Bounds on ground-state correlations in the ionic Hubbard model on a chain with triangles, four-rings and five sites per cell at n = 3/5

Spin-½ electrons move on an infinite one-dimensional lattice with sites A, B, C, D and E in each cell. Each cell's bonds, with the far end's cell offset in brackets, are of four types:
  α: A–C, A–D, B–C, B–D
  β: A–E, B–E
  γ: C–D
  δ: E–E(1)
Coordination numbers are 3 for A, B, C and D, and 4 for E.

  H = −Σ_bonds t T_ij + Σ_sites [U d_i + ε n_i],

with T_ij = Σ_σ (c†_iσ c_jσ + h.c.), n_i = n_i↑ + n_i↓ and d_i = n_i↑ n_i↓. Here t = 1 and U = 2; ε = −0.5 on A and B; ε = 0.5 on C, D and E. There are n = 3/5 electrons per site, or 3 per cell, and e is the ground-state energy per site. What can be proved about ⟨n(A0)⟩ and ⟨d(E0)⟩ and about other local means, in any ground state averaged over the translations and point symmetries of H? Sites are named by position, so B1 is site B of cell 1.

Bounds and proved ranges are rounded outwards (lower ends down, upper ends up). Percentages and ratios come from the printed numbers.

Averaging also over spin rotations changes none of the means bounded here. The state's expectation values (moments) have the given density, and obey four more kinds of constraint. Minimizing and maximizing a mean over all symmetric moments that do so is a semidefinite program, whose dual certifies the range.

Positivity: ⟨O†O⟩ ≥ 0 for every O on one bond, and for all linear combinations of the following. Operators are taken from windows: those of radius 0 and 1, counted in bonds, around the sites A0 B0 C0 D0 E0 E1 hold 6 and 10 sites. The largest supplies c_i; b_i. That of radius 0 supplies S_i; {n_i, n_i²}; c_i c_i; c†_i c_j; c_i c_j; ñ_i c_j; S_i c_j; c†_i c_j c_j; S_i S_j; S_i c_l. Here a pair i, j is a bond; l is two bonds from i; ñ_i = n_i − 1; b_iσ = (2n_i,−σ − 1)c_iσ; S is the spin. Adjoints and all spin components are included. Positivity is also imposed for all O on the sites A0 C0 D0, A0 B0 E0, A0 B0 C0, A0 C0 E0, A0 E0 E1 and E0 E1 E2. These involve 827 moments and give e ≥ −1.1874.

Energy: a ground state lies below every trial state. Uncorrelated sites, filled at random so as to minimize just the on-site terms, have energy −0.1. A Hartree–Fock state in a doubled cell (local spins up to 0.24, a net spin of 0.04 per site, densities that differ by up to 0.40 on equivalent sites) gives e ≤ −1.1337. Matrix-product states of bond dimension 16, 40 and 100 give e ≤ −1.1462, −1.1551 and −1.1577. So the moments' energy is held below −1.1577.

Stationarity: ⟨[H, O]⟩ = 0 for every number-conserving O. A search among O of low degree gave 43 independent equations with no new moments, raising the bound to −1.1848. Of six simple examples, the three most violated without stationarity follow. We write P_ij = c†_i↑ c†_i↓ c_j↓ c_j↑ + h.c., X_ij = Σ_σ (c†_iσ c_jσ + h.c.) n_i,−σ, Y_ij = Σ_σ (c†_iσ c_jσ + h.c.)(n_i,−σ − n_j,−σ)², S_ij = ½ c†_i σ c_j + h.c. (σ being the Pauli matrices) and R_kij = c†_k↑ c†_k↓ (c_i↓ c_j↑ + c_j↓ c_i↑) + h.c.
O = Σ_σ c†_iσ c_jσ − h.c., with i = C0, j = A0, gives after merging equivalent terms
  −2⟨n(A0)⟩ + 2⟨n(C0)⟩ − ⟨T(A0,B0)⟩ − 2⟨X(A0,C0)⟩ + 2⟨X(C0,A0)⟩ + ⟨T(C0,D0)⟩ + ⟨T(C0,E0)⟩ = 0.
From the best trial state's unrounded means these terms are about −1.45, 0.97, −0.48, −0.59, 0.38, 0.96 and 0.21, which cancel to two decimals. Without stationarity, the moments found at the lowest and highest ⟨n(A0)⟩ make it 0.65 and −0.66.
O = Σ_σ c†_iσ c_jσ − h.c., with i = E0, j = A0, gives after merging equivalent terms
  −2⟨n(A0)⟩ + 2⟨n(E0)⟩ − ⟨T(A0,B0)⟩ + ⟨T(A0,E0)⟩ − 2⟨X(A0,E0)⟩ + 2⟨X(E0,A0)⟩ + 2⟨T(C0,E0)⟩ − 2⟨T(A0,E1)⟩ = 0.
From the best trial state's unrounded means these terms are about −1.45, 1.17, −0.48, 0.56, −0.36, 0.30, 0.42 and −0.17, with sum −0.01. Without stationarity, the moments found at the lowest and highest ⟨n(A0)⟩ make it 0.47 and −0.49.
O = Σ_σ n_i,−σ c†_iσ c_jσ − h.c., with i = A0, j = C0, gives after merging equivalent terms
  4⟨d(A0)⟩ + ⟨X(A0,B0)⟩ − ⟨n(A0) n(C0)⟩ + 4⟨S(A0)·S(C0)⟩ + 2⟨P(A0,C0)⟩ + ⟨X(A0,C0)⟩ − ⟨X(C0,A0)⟩ + ⟨Y(A0,C0)⟩ − 0.5⟨n(A0) T(C0,D0)⟩ + 2⟨S(A0)·S(C0,D0)⟩ + ⟨R(A0,C0,D0)⟩ − 0.5⟨n(A0) T(C0,E0)⟩ + 2⟨S(A0)·S(C0,E0)⟩ + ⟨R(A0,C0,E0)⟩ = 0.
From the best trial state's unrounded means these terms are about 0.31808, 0.20593, −0.26472, −0.37428, 0.14174, 0.29375, −0.18915, 0.43946, −0.26236, −0.37426, 0.17794, −0.01840, −0.20478 and 0.11058, with sum −0.00047. Without stationarity, the moments found at the lowest and highest ⟨n(A0)⟩ make it −0.14 and 0.26.

Stability: the state is a ground state of H − μN for some chemical potential μ, so ⟨O†[H − μN, O]⟩ ≥ 0. This is imposed for linear combinations of one-site operators from the window of radius 0. Since μ is unknown, they have to conserve N. For Hermitian O it is the sum rule ⟨[O, [H, O]]⟩ ≥ 0:
  O = d(A0) gives 2⟨X(A0,C0)⟩ + ⟨X(A0,E0)⟩ ≥ 0;
  O = n(A0) gives 2⟨T(A0,C0)⟩ + ⟨T(A0,E0)⟩ ≥ 0.

The table has the proved ranges as constraints are added, and then as some are weakened again.
constraints | ⟨n(A0)⟩ | ⟨d(E0)⟩ | seconds
single bonds and energy | 0.141 to 1.256 | 0.000 to 0.587 | 0.1
positivity and energy | 0.480 to 0.869 | 0.003 to 0.187 | 5
+ stationarity | 0.522 to 0.817 | 0.016 to 0.158 | 4
+ stability | 0.522 to 0.817 | 0.016 to 0.158 | 4
all four, with the mean-field ceiling −1.1337 | 0.508 to 0.881 | 0.007 to 0.191 | 5
no energy ceiling | 0.104 to 1.218 | 0.000 to 0.733 | 4
no energy ceiling and no stability | 0.002 to 1.267 | 0.000 to 0.836 | 3
For ⟨n(A0)⟩, stationarity narrows the range by 24%. With no ceiling it is 3.8 times as wide, and there stability cuts 12% of the range. For ⟨d(E0)⟩, stationarity narrows the range by 23%. With no ceiling it is 5.2 times as wide, and there stability cuts 12% of the range.

With all constraints, the proved ranges are these, beside uncertified values.
mean | bonds apart | proved range | best trial state | mean field
⟨n(A0)⟩ | 0 | 0.522 to 0.817 | 0.723 | 0.700
⟨n(E0)⟩ | 0 | 0.445 to 0.885 | 0.584 | 0.619
⟨n(C0)⟩ | 0 | 0.445 to 0.544 | 0.485 | 0.490
⟨d(E0)⟩ | 0 | 0.016 to 0.158 | 0.057 | 0.096
⟨d(A0)⟩ | 0 | 0.039 to 0.110 | 0.080 | 0.105
⟨d(C0)⟩ | 0 | 0.031 to 0.059 | 0.040 | 0.060
⟨T(E0,E1)⟩ | 1 | 0.634 to 1.172 | 0.806 | 0.874
⟨T(C0,D0)⟩ | 1 | 0.860 to 1.061 | 0.956 | 0.980
⟨T(A0,E0)⟩ | 1 | 0.457 to 0.610 | 0.563 | 0.577
⟨T(A0,C0)⟩ | 1 | 0.838 to 0.918 | 0.886 | 0.903
⟨S(A0)·S(C0)⟩ | 1 | −0.125 to −0.070 | −0.094 | −0.079
⟨S(E0)·S(E1)⟩ | 1 | −0.266 to 0.021 | −0.073 | −0.072
⟨S(C0)·S(D0)⟩ | 1 | −0.139 to −0.066 | −0.097 | −0.090
⟨S(A0)·S(E0)⟩ | 1 | −0.162 to 0.030 | −0.038 | −0.032
⟨n(E0) n(E1)⟩ | 1 | 0.077 to 0.684 | 0.267 | 0.288
⟨n(C0) n(D0)⟩ | 1 | 0.098 to 0.210 | 0.130 | 0.120

The sign of the spin correlation is antiferromagnetic for ⟨S(A0)·S(C0)⟩ and ⟨S(C0)·S(D0)⟩, and left open for ⟨S(E0)·S(E1)⟩ and ⟨S(A0)·S(E0)⟩. The ranges prove, for instance, ⟨T(E0,E1)⟩ > ⟨T(A0,E0)⟩, ⟨T(C0,D0)⟩ > ⟨T(A0,E0)⟩ and ⟨T(A0,C0)⟩ > ⟨T(A0,E0)⟩. They exclude the mean-field value of ⟨d(C0)⟩. The energy itself is known to 2.6% of the 1.0577 gained over the uncorrelated sites: −1.1848 ≤ e ≤ −1.1577.